Cutting an acyclic C₁₃H₁₅ cation into fragments: lower bounds in the Hubbard model

The neutral parent is C₁₃H₁₅, with the SMILES [CH2]C(=C)C(C=C(C=C)C=C)=CC=C. Its 13 carbons, numbered in that order, have one π orbital each, and the 12 bonds are 1–2–3, 4–5–6–7–8, 9–10, 11–12–13, 2–4, 4–11 and 6–9. The Hamiltonian is H = −t Σ hᵢⱼ + U Σ nᵢ↑nᵢ↓, where hᵢⱼ = Σσ (c†ᵢσ cⱼσ + h.c.) hops along a bond. Here t = 1 and U = 3, so energies are in units of t.

We bound E₀, the lowest energy of this finite lattice model with 12 π electrons, using interacting pieces of at most six atoms.

Bounds are rounded outwards (lower ones down, upper ones up), unless marked “about”. Gaps and percentages come from the printed numbers.

From above, the best determinant found, which breaks spin symmetry with |n↑ − n↓| up to 0.80, gives −7.823 and a matrix-product state of bond dimension 200 gives E₀ ≤ −9.166, with a hopping energy of −13.0. For a lower bound, put xᵢ = nᵢ − 1 and qᵢ = xᵢ²/2. Since Σxᵢ = −1, the on-site terms equal 3Σqᵢ − 1.5, and any multiple μ(Σxᵢ + 1) can be subtracted. If H is cut into pieces, E₀ is at least the sum of their lowest eigenvalues, each taken over all electron numbers N and spins S (Anderson's bound).

Start with the bonds. Each term is shared equally among those of the 12 pieces that contain it. Here μ = −1.8, which leaves a constant of 0.3. Like pieces share a row.

piece | how many | N, S | energy ≥
−h₁₂ + 3q₁ + q₂ + 1.8x₁ + 0.6x₂ | 2 | 2, 0 | −1.363
−h₂₄ + q₂ + q₄ + 0.6(x₂ + x₄) | 1 | 2, 0 | −1.562
−h₄₅ + q₄ + 1.5q₅ + 0.6x₄ + 0.9x₅ | 5 | 2, 0 | −1.482
−h₇₈ + 1.5q₇ + 3q₈ + 0.9x₇ + 1.8x₈ | 3 | 2, 0 | −1.232
−h₁₁,₁₂ + 1.5(q₁₁ + q₁₂) + 0.9(x₁₁ + x₁₂) | 1 | 2, 0 | −1.387

So E₀ ≥ 0.3 − 2×1.363 − 1.562 − 5×1.482 − 3×1.232 − 1.387 = −16.481. The pieces' ground states disagree: ⟨q₇⟩ is 0.144 in {7, 8} but 0.179 in {6, 7} (the symmetry-averaged trial state has 0.143). Moving a little of a term to the piece where it contributes the higher energy raises the sum.

The next table tunes the shares, then adds a free-electron piece that spans the whole graph (its minimum is −Σ|one-electron levels|), and then lets overlapping pieces trade terms Sᵢ·Sⱼ, xᵢxⱼ and longer hops that cancel in the sum. Each entry has its own tuned μ. A piece that lies inside a larger one is dropped.

pieces | how many | atoms in each | equal | tuned | free piece | trades | gap/hopping energy | seconds
bonds | 12 | 2 | −16.476 | −16.310 | −12.560 | −12.560 | 26% | 2.0
stars (an atom and its neighbours) | 8 | 3–4 | −10.856 | −10.148 | −10.148 | −10.099 | 7.2% | 2.8
connected triples | 14 | 3 | −12.057 | −11.226 | −10.830 | −10.742 | 12% | 4.5
connected sets of four | 18 | 4 | −12.167 | −10.029 | −10.029 | −9.880 | 5.5% | 10
bonds with all their neighbours | 7 | 4–6 | −11.137 | −9.793 | −9.793 | −9.604 | 3.4% | 14

For the bonds with all their neighbours, the three steps remove 68%, 0% and 10% of the equal shares' gap. Without the free piece, the tuned bonds do worse than simply dropping U, which gives about −15.19.

Here is a whole certificate on the bonds with all their neighbours, with the shares from the column “tuned” rounded. Here μ = −0.85, which leaves a constant of −0.65. Two pieces are left with no terms. Copies are images under the symmetries of H. A piece's slack is its mean in the symmetry-averaged trial state less its bound.

piece | copies | N, S | energy ≥ | slack
−(h₁₂ + h₂₃) − 0.8h₂₄ − 0.45h₄₅ − 0.4h₄,₁₁ + 3(q₁ + q₃) + 2.9q₂ + 1.55q₄ + 0.55q₅ + 0.45q₁₁ + 0.85(x₁ + x₂ + x₃) + 0.4x₄ + 0.15x₅ + 0.1x₁₁ | 1 | 6, 0 | −2.563 | 0.140
−0.2(h₂₄ + h₅₆) − 0.55h₄₅ − 0.3h₄,₁₁ + 0.1q₂ + 1.15q₄ + 1.35q₅ + 0.2q₆ + 0.35q₁₁ + 0.3(x₄ + x₅) + 0.15x₆ + 0.1x₁₁ | 1 | 4, 1 | −0.989 | 0.154
−0.3h₄,₁₁ − (h₁₁,₁₂ + h₁₂,₁₃) + 0.3q₄ + 2.2q₁₁ + 3(q₁₂ + q₁₃) + 0.15x₄ + 0.65x₁₁ + 0.85(x₁₂ + x₁₃) | 1 | 4, 0 | −1.804 | 0.104
−0.4h₅₆ − 0.8h₆₇ − 0.2h₆₉ − h₇₈ + 0.55q₅ + 1.4q₆ + 2.75q₇ + 3q₈ + 0.25q₉ + 0.2x₅ + 0.35x₆ + 0.85(x₇ + x₈) | 2 | 5, 1/2 | −1.905 | 0.126

So E₀ ≥ −0.65 − 2.563 − 0.989 − 1.804 − 2×1.905 = −9.816. The slacks of all copies add up to 0.650, which is this certificate's gap, and 39% of that lies in the piece on {5, 6, 7, 8, 9} and its image. The best entry in the table of all the cuts gives −9.604 ≤ E₀ ≤ −9.166.